Three-index conditions on a few orbitals: thiirane (C₂H₄S), (10e, 10o)

The model geometry is C2v, with these bond lengths in Å: C1–C2 1.48; each C–S 1.81; C1–H1, C1–H2, C2–H3, C2–H4 1.09. Angle: H1–C1–C2 118°. Dihedral: S–C1–C2–H3 −107°. H is the Coulomb Hamiltonian of 10 electrons in the 10 natural orbitals of a ¹A₁ CASSCF/cc-pVDZ solution, with 11 inner orbitals (6 a₁, 2 b₁, 3 b₂) kept full. This finite model is defined by its integrals in double precision, and its lower bounds say nothing about the continuum.

Orbitals (C2v labels; main atomic weights):
1 (a₁): σ(C–C, C–H); C 2s 45%, H 1s 34%
2 (b₂): σ(C–H); H 1s 43%, C 2s 32%
3 (b₁): σ(C–H); C 2p 61%, H 1s 38%
4 (a₂): σ(C–H); C 2p 51%, H 1s 49%
5 (a₁): σ(C1–C2); C 2p 86%, H 1s 11%
6 (b₂): σ*(C1–C2); C 2p 49%, C 2s 38%
7 (a₁): σ*(C–H); H 1s 51%, C 2s 28%
8 (b₁): σ*(C–H); H 1s 59%, C 2p 32%
9 (a₂): σ*(C–H); H 1s 50%, C 2p 46%
10 (b₂): σ*(C–C, C–H); H 1s 47%, C 2p 40%

The determinant Φ with occupations |2222200000⟩ lies at −475.5697 hartree. E is H's lowest singlet eigenvalue, in millihartree (mEh) from there, and −E will be called the correlation energy. On which orbitals must T1 and T2′ be imposed to mend the DQG lower bound?

Energy bounds are rounded outwards (lower ones down, upper ones up). The gaps and percentages that follow come from the printed numbers.

⟨H⟩ is linear in the one- and two-electron density matrices (the moments), so its minimum under conditions that every state obeys is a lower bound, here certified in interval arithmetic. The minimizing moments are called the optimum. With annihilators a, occupations n = a†a and their total N, ⟨B†B⟩ ≥ 0 for any linear combination B of monomials aa (D), a†a† (Q) or a†a (G). For aaa (T1) or a†aa (T2), the three-electron terms cancel in ⟨B†B + BB†⟩ ≥ 0. T2′ is ⟨B†B + CC†⟩ ≥ 0, where C is of type a†aa and B adds single annihilators to it. The moments are spin-invariant, and obey the sum rules ⟨X(N − 10)⟩ = ⟨XS_z⟩ = 0 for X = 1 or a†a.

Full CI (4,936 ¹A₁ functions) gives a state Ψ with the leading weights |2222200000⟩ 0.952, |2211200110⟩ 0.0041, |2222020000⟩ 0.0032, |1222120000⟩ 0.0020, |2122101001⟩ 0.0019, |2121201100⟩ 0.0018 and occupations 1.985, 1.983, 1.980, 1.978, 1.977, 0.023, 0.019, 0.019, 0.019, 0.018. Ψ proves E ≤ −96.582 and is numerically exact, so a lower bound's gap to that is its own slack. DQG gives E ≥ −108.15 in 0.3 s, a gap of 11.568 mEh, or 12% of the correlation energy.

Restricted to k orbitals, T1 and T2′ are matrices with one row for each operator, or k(2k² − k + 1) spin-adapted rows. The DQG optimum, with (uncertified) occupations 1.981, 1.979, 1.978, 1.975, 1.974, 0.024, 0.021, 0.024, 0.021, 0.022, violates them by over 10⁻⁵ on 1 of the 45 pairs, 21 of the 120 triples and 102 of the 210 quadruples of orbitals. An eigenvalue is the least value of a condition's mean square over B with coefficients of norm 1. Each line below adds the conditions on one of the most violated sets to DQG, or on all sets of a size at once, as separate matrices.
orbitals | rows | lowest eigenvalue | E ≥ | DQG gap closed
{7,10} | 14 | −0.00013 | −108.15 | 0%
{1,5,9} | 48 | −0.0022 | −108.12 | 0.3%
{5,6,10} | 48 | −0.0018 | −108.01 | 1.2%
{2,6,10} | 48 | −0.0011 | −108.15 | 0%
{1,5,6,10} | 116 | −0.0038 | −107.35 | 6.9%
{2,5,6,10} | 116 | −0.0033 | −107.99 | 1.4%
{1,2,3,4} | 116 | −0.0026 | −108.14 | 0.1%
{1,5,7,9} | 116 | −0.0024 | −108.11 | 0.3%
all pairs | 630 | – | −108.15 | 0%
all triples | 5760 | – | −107.98 | 1.5%

Now grow the best of those quadruples, 1 [σ(C–C, C–H)], 5 [σ(C1–C2)], 6 [σ*(C1–C2)] and 10 [σ*(C–C, C–H)], by adding each time the orbital that exposes the lowest eigenvalue. The DQG optimum violates T1 on the set. Take B₁ = a₁₀↑a₅↓a₅↑, B₂ = a₆↑a₁↓a₁↑ and B₃ = a₆↑a₅↓a₅↑, with {B₁†, B₂} = 0 (braces are anticommutators).
rounded mean of | Ψ | DQG
{B₁†, B₁} = n₅↑n₅↓n₁₀↑ + (1−n₅↑)(1−n₅↓)(1−n₁₀↑) = 1 − n₅↑ − n₅↓ − n₁₀↑ + n₅↑n₅↓ + n₅↑n₁₀↑ + n₅↓n₁₀↑ | 0.0092 | 0.0069
{B₂†, B₂} = n₁↑n₁↓n₆↑ + (1−n₁↑)(1−n₁↓)(1−n₆↑) | 0.0074 | 0.0060
{B₃†, B₃} = n₅↑n₅↓n₆↑ + (1−n₅↑)(1−n₅↓)(1−n₆↑) | 0.0058 | 0.0047
{B₁†, B₃} = [n₅↑n₅↓ − (1−n₅↑)(1−n₅↓)]a†₁₀↑a₆↑ = −(1 − n₅↑ − n₅↓)a†₁₀↑a₆↑ | −0.0060 | −0.0059
{B₂†, B₃} = [n₆↑ + (1−n₆↑)]a†₁↑a†₁↓a₅↓a₅↑ = a†₁↑a†₁↓a₅↓a₅↑ | 0.0021 | 0.0039
For B = B₁ − B₂ + 2B₃, the last column gives ⟨B†B + BB†⟩ = 0.0069 + 0.0060 + 4×0.0047 − 4×0.0059 − 4×0.0039 = −0.0075, against 0.0074 in Ψ.
The DQG optimum violates T2′ on the set. Take B₁ = a†₆↓a₁₀↑a₅↑ and B₂ = a†₆↓a₆↑a₅↑.
rounded mean of | Ψ | DQG
{B₁†, B₁} = n₅↑(1−n₆↓)n₁₀↑ + (1−n₅↑)n₆↓(1−n₁₀↑) = n₆↓ − n₅↑n₆↓ + n₅↑n₁₀↑ − n₆↓n₁₀↑ | 0.0098 | 0.0081
{B₂†, B₂} = n₅↑n₆↑(1−n₆↓) + (1−n₅↑)(1−n₆↑)n₆↓ | 0.0039 | 0.0013
{B₁†, B₂} = [n₅↑(1−n₆↓) − (1−n₅↑)n₆↓]a†₁₀↑a₆↑ = (n₅↑ − n₆↓)a†₁₀↑a₆↑ | −0.0053 | −0.0052
In the last column the cross term's size exceeds the Cauchy–Schwarz limit √(0.0081×0.0013) = 0.0032. For B = B₁ + 2B₂, ⟨B†B + BB†⟩ = 0.0081 + 4×0.0013 − 4×0.0052 = −0.0075, against 0.0042 in Ψ. With 116 rows on {1,5,6,10} (0.3 s), E ≥ −107.35: 6.9% of the DQG gap is closed.

Adding orbital 2, 3, 4, 7, 8 or 9 would expose an eigenvalue of −0.0022, −0.0016, −0.0013, −0.0028, −0.0013 or −0.0026, so 7 [σ*(C–H)] is next. The previous optimum violates T1 on the enlarged set. Take B₁ = a₁₀↑a₇↑a₅↑ and B₂ = a₁₀↑a₇↑a₁↑.
rounded mean of | Ψ | optimum
{B₁†, B₁} = n₅↑n₇↑n₁₀↑ + (1−n₅↑)(1−n₇↑)(1−n₁₀↑) = 1 − n₅↑ − n₇↑ − n₁₀↑ + n₅↑n₇↑ + n₅↑n₁₀↑ + n₇↑n₁₀↑ | 0.00653 | 0.00696
{B₂†, B₂} = n₁↑n₇↑n₁₀↑ + (1−n₁↑)(1−n₇↑)(1−n₁₀↑) | 0.00428 | 0.00413
{B₁†, B₂} = [n₇↑n₁₀↑ − (1−n₇↑)(1−n₁₀↑)]a†₅↑a₁↑ = −(1 − n₇↑ − n₁₀↑)a†₅↑a₁↑ | 0.00317 | 0.00550
In the last column the cross term's size exceeds the Cauchy–Schwarz limit √(0.00696×0.00413) = 0.00536. For B = 3B₁ − 4B₂, ⟨B†B + BB†⟩ = 9×0.00696 + 16×0.00413 − 24×0.00550 = −0.00328, against 0.05117 in Ψ.
The previous optimum violates T2′ on the enlarged set. Take B₁ = a†₇↑a₆↑a₁↑ and B₂ = a†₇↑a₆↑a₅↑.
rounded mean of | Ψ | optimum
{B₁†, B₁} = n₁↑n₆↑(1−n₇↑) + (1−n₁↑)(1−n₆↑)n₇↑ = n₇↑ + n₁↑n₆↑ − n₁↑n₇↑ − n₆↑n₇↑ | 0.0101 | 0.0075
{B₂†, B₂} = n₅↑n₆↑(1−n₇↑) + (1−n₅↑)(1−n₆↑)n₇↑ | 0.0066 | 0.0040
{B₁†, B₂} = [n₆↑(1−n₇↑) − (1−n₆↑)n₇↑]a†₁↑a₅↑ = (n₆↑ − n₇↑)a†₁↑a₅↑ | −0.0055 | −0.0063
In the last column the cross term's size exceeds the Cauchy–Schwarz limit √(0.0075×0.0040) = 0.0055. For B = B₁ + B₂, ⟨B†B + BB†⟩ = 0.0075 + 0.0040 − 2×0.0063 = −0.0011, against 0.0057 in Ψ. With 230 rows on {1,5,6,7,10} (0.4 s), E ≥ −107.12: 8.9% of the DQG gap is closed.

Adding orbital 2, 3, 4, 8 or 9 would expose an eigenvalue of −0.0042, −0.0018, −0.0020, −0.0012 or −0.0033, so 2 [σ(C–H)] is next. The previous optimum violates T1 on the enlarged set. Take B₁ = a₇↑a₆↑a₅↑ and B₂ = a₁₀↑a₆↑a₂↑.
rounded mean of | Ψ | optimum
{B₁†, B₁} = n₅↑n₆↑n₇↑ + (1−n₅↑)(1−n₆↑)(1−n₇↑) = 1 − n₅↑ − n₆↑ − n₇↑ + n₅↑n₆↑ + n₅↑n₇↑ + n₆↑n₇↑ | 0.0040 | 0.0033
{B₂†, B₂} = n₂↑n₆↑n₁₀↑ + (1−n₂↑)(1−n₆↑)(1−n₁₀↑) | 0.0050 | 0.0015
{B₁†, B₂} = [n₆↑ + (1−n₆↑)]a†₅↑a†₇↑a₁₀↑a₂↑ = a†₅↑a†₇↑a₁₀↑a₂↑ | 0.0030 | 0.0032
In the last column the cross term's size exceeds the Cauchy–Schwarz limit √(0.0033×0.0015) = 0.0022. For B = B₁ − B₂, ⟨B†B + BB†⟩ = 0.0033 + 0.0015 − 2×0.0032 = −0.0016, against 0.0030 in Ψ.
The previous optimum violates T2′ on the enlarged set. Take B₁ = a†₁↓a₇↑a₅↑, B₂ = a†₅↓a₇↑a₅↑, B₃ = a†₅↓a₁₀↑a₂↑ and B₄ = a†₁↓a₁₀↑a₂↑, with {B₁†, B₃} = {B₂†, B₄} = 0.
rounded mean of | Ψ | optimum
{B₁†, B₁} = (1−n₁↓)n₅↑n₇↑ + n₁↓(1−n₅↑)(1−n₇↑) = n₁↓ − n₁↓n₅↑ − n₁↓n₇↑ + n₅↑n₇↑ | 0.00981 | 0.00904
{B₂†, B₂} = n₅↑(1−n₅↓)n₇↑ + (1−n₅↑)n₅↓(1−n₇↑) | 0.00528 | 0.00476
{B₃†, B₃} = n₂↑(1−n₅↓)n₁₀↑ + (1−n₂↑)n₅↓(1−n₁₀↑) | 0.00752 | 0.00397
{B₄†, B₄} = (1−n₁↓)n₂↑n₁₀↑ + n₁↓(1−n₂↑)(1−n₁₀↑) | 0.00593 | 0.00370
{B₁†, B₂} = −[n₅↑n₇↑ − (1−n₅↑)(1−n₇↑)]a†₅↓a₁↓ = (1 − n₅↑ − n₇↑)a†₅↓a₁↓ | −0.00262 | −0.00277
{B₁†, B₄} = [(1−n₁↓) + n₁↓]a†₅↑a†₇↑a₁₀↑a₂↑ = a†₅↑a†₇↑a₁₀↑a₂↑ | 0.00300 | 0.00323
{B₂†, B₃} = [(1−n₅↓) + n₅↓]a†₅↑a†₇↑a₁₀↑a₂↑ = a†₅↑a†₇↑a₁₀↑a₂↑ | 0.00300 | 0.00323
{B₃†, B₄} = −[n₂↑n₁₀↑ − (1−n₂↑)(1−n₁₀↑)]a†₁↓a₅↓ = (1 − n₂↑ − n₁₀↑)a†₁↓a₅↓ | −0.00015 | −0.00185
For B = B₁ + 2B₂ − 2B₃ − 2B₄, the last column gives ⟨B†B + BB†⟩ = 0.00904 + 4×0.00476 + 4×0.00397 + 4×0.00370 − 4×0.00277 − 4×0.00323 − 8×0.00323 − 8×0.00185 = −0.00588, against 0.03705 in Ψ. With 402 rows on {1,2,5,6,7,10} (0.7 s), E ≥ −105.66: 22% of the DQG gap is closed.

Adding orbital 3, 4, 8 or 9 would expose an eigenvalue of −0.0026, −0.0022, −0.0027 or −0.0027, so 8 [σ*(C–H)] is next. With 644 rows on {1,2,5,6,7,8,10} (0.9 s), E ≥ −105.33: 24% of the DQG gap is closed.

Adding orbital 3, 4 or 9 would expose an eigenvalue of −0.0041, −0.0046 or −0.0040, so 4 [σ(C–H)] is next. With 968 rows on {1,2,4,5,6,7,8,10} (1.8 s), E ≥ −104.40: 32% of the DQG gap is closed.

Adding orbital 3 or 9 would expose an eigenvalue of −0.0044 or −0.0045, so 9 [σ*(C–H)] is next. With 1,386 rows on {1,2,4,5,6,7,8,9,10} (3.9 s), E ≥ −102.24: 51% of the DQG gap is closed.

Orbital 3 [σ(C–H)] comes last. With 1,910 rows on {1,2,3,4,5,6,7,8,9,10} (7.6 s), E ≥ −96.785: 98% of the DQG gap is closed, and 0.203 mEh (0.21% of the correlation energy) is left.

Leaving one orbital out loses part of the full gain, from DQG to T1 and T2′ on all orbitals:
orbital | occupation in Ψ | E ≥ | share of the full gain lost
1 [σ(C–C, C–H)] | 1.985 | −103.14 | 56%
2 [σ(C–H)] | 1.983 | −103.00 | 55%
3 [σ(C–H)] | 1.980 | −102.24 | 48%
4 [σ(C–H)] | 1.978 | −101.61 | 42%
5 [σ(C1–C2)] | 1.977 | −103.20 | 56%
6 [σ*(C1–C2)] | 0.023 | −103.21 | 57%
7 [σ*(C–H)] | 0.019 | −102.08 | 47%
8 [σ*(C–H)] | 0.019 | −102.17 | 47%
9 [σ*(C–H)] | 0.019 | −102.21 | 48%
10 [σ*(C–C, C–H)] | 0.018 | −102.91 | 54%

So 9 of the 10 orbitals, with 73% of the rows, bring 52% of what all 10 gain.